Rydberg blockade on a 24-site patch of the square lattice, at detuning Δ = 1

24 atoms sit on a square grid of spacing 1 (dots are empty):
  .  .  1  2  .  .
  3  4  5  6  7  8
  .  9 10 11 12  .
  . 13 14 15 16  .
 17 18 19 20 21 22
  .  . 23 24  .  .
A radius of 1.6 blockades 64 pairs. No such pair may be doubly excited. In units of half the Rabi frequency, H = −Σ σˣᵢ − Δk on the allowed configurations, where k counts excited atoms and Δ = 1. Bound the lowest energy E₀.

Bounds, including those on Hψ/ψ, ⟨k⟩ and the cliques' levels, are rounded outwards (lower ones down, upper ones up). Widths come from the printed bounds.

Keeping the blockade only inside the cliques {1,2,5,6}, {3,4,9}, {7,8,12}, {10,11,14,15}, {13,17,18}, {16,21,22}, {19,20,23,24} enlarges the space, which can only lower the energy. Each clique is then a superatom whose drive grows as √size, with lowest level −(1 + √(1 + 4×4))/2 > −2.562 and −(1 + √(1 + 4×3))/2 > −2.303, so E₀ ≥ −3×2.562 − 4×2.303 = −16.898.

Off-diagonal elements are ≤ 0, so E₀ ≥ min Hψ/ψ for any ψ > 0 (Barta). The N(k) configurations with k excitations leave at most F(k) atoms free to be excited. Take ψ = 0.65ᵏ. Then Hψ/ψ (last column) is lowest for an excited set that leaves the most free:
k | N | such a set | its free atoms | F | −k/0.65 − k − 0.65F ≥
0 | 1 | {} | {1…24} | 24 | −15.6
1 | 24 | {3} | {1,2,5,6,7,8,10…24} | 21 | −16.19
2 | 212 | {3,8} | {1,2,5,6,10,11,13…24} | 18 | −16.78
3 | 888 | {3,8,17} | {1,2,5,6,10,11,14,15,16,19…24} | 15 | −17.37
4 | 1894 | {3,8,17,22} | {1,2,5,6,10,11,14,15,19,20,23,24} | 12 | −17.96
5 | 2056 | {1,3,8,17,22} | {10,11,14,15,19,20,23,24} | 8 | −17.9
6 | 1068 | {1,3,7,10,17,22} | {19,20,23,24} | 4 | −17.84
7 | 208 | {1,3,7,10,16,17,19} | {} | 0 | −17.77
So this ψ gives E₀ ≥ −17.96. From above, ψ = 0.8ᵏ weights the rows by N×0.64ᵏ ≈ 1, 15.4, 86.8, 233, 318, 221, 73.4, 9.15. The unrounded weights give ⟨k⟩ ≥ 3.935, so E₀ ≤ −(1 + 2/0.8)⟨k⟩ ≤ −13.77.

Now let ψ be any function of k. Barta gives E₀ ≥ −17.73 if every ratio r(k) = ψ(k+1)/ψ(k) has F(k)r(k) ≤ 17.73 − k − k/r(k−1). Rounding each down:
  r(0) = 17.73/24 → 0.7387
  r(1) = (17.73 − 1 − 1/0.7387)/21 → 0.7322
  r(2) = (17.73 − 2 − 2/0.7322)/18 → 0.7221
  r(3) = (17.73 − 3 − 3/0.7221)/15 → 0.705
  r(4) = (17.73 − 4 − 4/0.705)/12 → 0.6713
  r(5) = (17.73 − 5 − 5/0.6713)/8 → 0.6602
  r(6) = (17.73 − 6 − 6/0.6602)/4 → 0.6604
and finally 17.73 − 7 − 7/0.6604 ≈ 0.13 ≥ 0. This is a tridiagonal eigenproblem with squared off-diagonals (k+1)F(k) = 24, 42, 54, 60, 60, 48, 28. Rayleigh's upper bound replaces F(k) by its mean (k+1)N(k+1)/N(k), giving 24, 2²×212/24 ≈ 35.3, 3²×888/212 ≈ 37.7, 4²×1894/888 ≈ 34.1, 5²×2056/1894 ≈ 27.1, 6²×1068/2056 ≈ 18.7, 7²×208/1068 ≈ 9.54.

Or each excited atom brings its own factor:
atoms | neighbours | factor | true occupation ≈
3, 8, 17, 22 | 3: {4,9} | 0.88 | 0.51
1, 2, 23, 24 | 1: {2,4,5,6} | 0.71 | 0.24
4, 7, 18, 21 | 4: {1,3,5,9,10} | 0.71 | 0.07
9, 12, 13, 16 | 9: {3,4,5,10,13,14} | 0.65 | 0.06
5, 6, 19, 20 | 5: {1,2,4,6,9,10,11} | 0.59 | 0.06
10, 11, 14, 15 | 10: {4,5,6,9,11,13,14,15} | 0.65 | 0.13
Of the 6351 configurations, none is worse than the first of these three:
  {1,3,7,10,16,17,19} excited, none free: −7 − 2/0.71 − 2/0.88 − 2/0.65 − 1/0.59 ≥ −16.862
  {2,4,8,11,13,21,23} excited, none free: −7 − 4/0.71 − 1/0.88 − 2/0.65 ≥ −16.848
  none excited, all free: −8×0.71 − 4×0.88 − 4×0.59 − 8×0.65 ≥ −16.760
So E₀ ≥ −16.862, against −17.96 with one factor.

Barta's and Rayleigh's bounds, each optimized separately, with parameters counted after symmetry and widths relative to the 7.5856 that driving provably gains below −7:
  ψ(k), from the two tridiagonal eigenvalues (7 parameters): [−17.7241, −13.8375], 51%
  a factor per excited atom (6 parameters): [−16.8224, −14.4830], 31%
  × a function of k (12 parameters): [−16.0020, −14.4928], 20%
  × a factor per free atom (17 parameters, 0.1 s): [−15.0913, −14.5745], 6.8%
  × pair factors at distance 2 in the blockade graph (38 parameters, 0.2 s): [−14.9055, −14.5776], 4.3%
  eigenvector (all 6351 configurations): [−14.5857, −14.5856]

Eigenvectors also give E₀ ≥ −13.5559 at Δ = 0.75 and −15.6946 at 1.25. By concavity in Δ, the ground state's ⟨k⟩ lies between 4(14.5856 − 13.5559) = 4.1188 and 4(15.6946 − 14.5856) = 4.436.